Bounds on ⟨1/r₂⟩ and ⟨p₁·p₂⟩ in the lowest S state of charges −2, −1, +6 with masses 2, 3, ∞

Particles 1, 2 and 3 have charges −2, −1, +6 and masses 2, 3, ∞, and move in continuous space. With ħ = 1,
H = p₁²/4 + p₂²/6 − 12/r₁ − 6/r₂ + 2/r₁₂,
where r₁ and r₂ are measured from particle 3.
The S sector has L = 0 and even parity. Enclose ⟨1/r₂⟩ and ⟨p₁·p₂⟩ in the lowest S state of the exact problem.

Bounds and intervals are rounded outwards (lower ends down, upper ends up), but coefficients to the nearest. Percentages come from the printed bounds.

Let E(h) be the sector's lowest level for H + hO. The exact state of H is a trial function for it, so E(h) ≤ E(0) + h⟨O⟩, and for h > 0
(E(h) − E(0))/h ≤ ⟨O⟩ ≤ (E(0) − E(−h))/h.
Both sides need lower bounds on E(±h), but only an upper bound on E(0), which Rayleigh–Ritz gives. The lower bounds are Temple's E ≥ ⟨H⟩ − σ²/(ρ − ⟨H⟩), with σ² the variance of Lehmann's optimal function. The number ρ bounds the second level of H ± hO from below. It comes from a comparison atom with a fixed centre, by Bazley's projection, which replaces 1/r₁₂ by the inverse of the matrix of r₁₂ on a few hydrogenic states. If each energy is enclosed to within δ, then for small h the interval's width is about |E″|h + 2δ/h, and the two errors balance at h = √(2δ/|E″|).

O = 1/r₂ in the S state. The functions are
ψ = P(Ω) exp(−24r₁ − 24r₂) + P(Ω − 1) exp(−37r₁ − 18r₂) + P(Ω − 1) exp(−41r₁ − 41r₂),
where each P(n) is any polynomial of degree n in r₁, r₂, r₁₂ (absent for n < 0).
h | ⟨O⟩ at Ω = 2 (18 terms, 0.09 s) | ⟨O⟩ at Ω = 4 (75 terms, 2 s) | ⟨O⟩ at Ω = 6 (196 terms, 20 s)
0.2 | [12.0, 17.2] | [14.76, 15.51] | [14.78, 15.50]
0.06 | [7, 22] | [14.99, 15.29] | [15.03, 15.26]
0.02 | [−7, 36] | [14.98, 15.30] | [15.104, 15.182]
0.006 | [−55, 84] | [14.74, 15.54] | [15.122, 15.164]
0.002 | [−193, 222] | [13.9, 16.3] | [15.110, 15.176]
0.0006 | [−675, 704] | [11.3, 19.0] | [15.04, 15.24]
At h = −0.006, H + hO = 0.25p₁² + (1/6)p₂² − 12/r₁ − 6.006/r₂ + 2/r₁₂. Without the repulsion its second level is 1s2s at −157.53, and projecting on 7 states gives −151.30, so ρ = −151.3. The last column's entry at h = 0.006 comes from E(−0.006) ≥ −174.371612, E(0) ≤ −174.280633 and E(0.006) ≥ −174.189900, and the others likewise from bounds that aren't shown. The Ritz functions themselves give ⟨O⟩ = 15.338, 15.144 and 15.143, uncertified. Second differences of Ritz values give |E″| ≈ 3.6, so the balance predicts h ≈ 0.036 at Ω = 4 (δ = 0.0023) and h ≈ 0.0057 at Ω = 6 (δ = 5.8e-5), and is quoted only where it fits the table.

O = p₁·p₂ in the S state.
h | ⟨O⟩ at Ω = 2 (18 terms, 0.1 s) | ⟨O⟩ at Ω = 4 (75 terms, 2 s) | ⟨O⟩ at Ω = 6 (196 terms, 20 s)
0.03 | [−13, 43] | [4.6, 13.4] | [4.7, 13.2]
0.009 | [−41, 66] | [7.3, 10.5] | [7.6, 10.2]
0.003 | [−132, 156] | [7.6, 10.2] | [8.46, 9.34]
0.0009 | [−453, 477] | [6.2, 11.7] | [8.71, 9.10]
0.0003 | [−1372, 1396] | [1, 17] | [8.66, 9.14]
0.00009 | [−4588, 4603] | [−17, 35] | [8.2, 9.6]
At h = −0.0009, |p₁·p₂| ≤ (p₁² + p₂²)/2 gives H + hO ≥ 0.24955p₁² + 0.16622p₂² − 12/r₁ − 6/r₂ + 2/r₁₂ (coefficients rounded). Without the repulsion its second level is 1s2s at −157.80, and projecting on 7 states gives −151.56, which rounds down to ρ = −151.6. The last column's entry at h = 0.0009 comes from E(−0.0009) ≥ −174.288816, E(0) ≤ −174.280633 and E(0.0009) ≥ −174.272794, and the others likewise from bounds that aren't shown. The Ritz functions themselves give ⟨O⟩ = 9.17, 8.90 and 8.90, uncertified. Second differences of Ritz values give |E″| ≈ 280, so the balance predicts h ≈ 0.0041 at Ω = 4 (δ = 0.0023) and h ≈ 6.4e-4 at Ω = 6 (δ = 5.8e-5), and is quoted only where it fits the table.

What follows, from the best two ends in each table.
15.122 ≤ ⟨1/r₂⟩ ≤ 15.164, a width of 0.28% of its midpoint. By Jensen's inequality ⟨r₂⟩ ≥ 0.0659.
8.71 ≤ ⟨p₁·p₂⟩ ≤ 9.10, a width of 4.4% of its midpoint. The two momenta are provably positively correlated.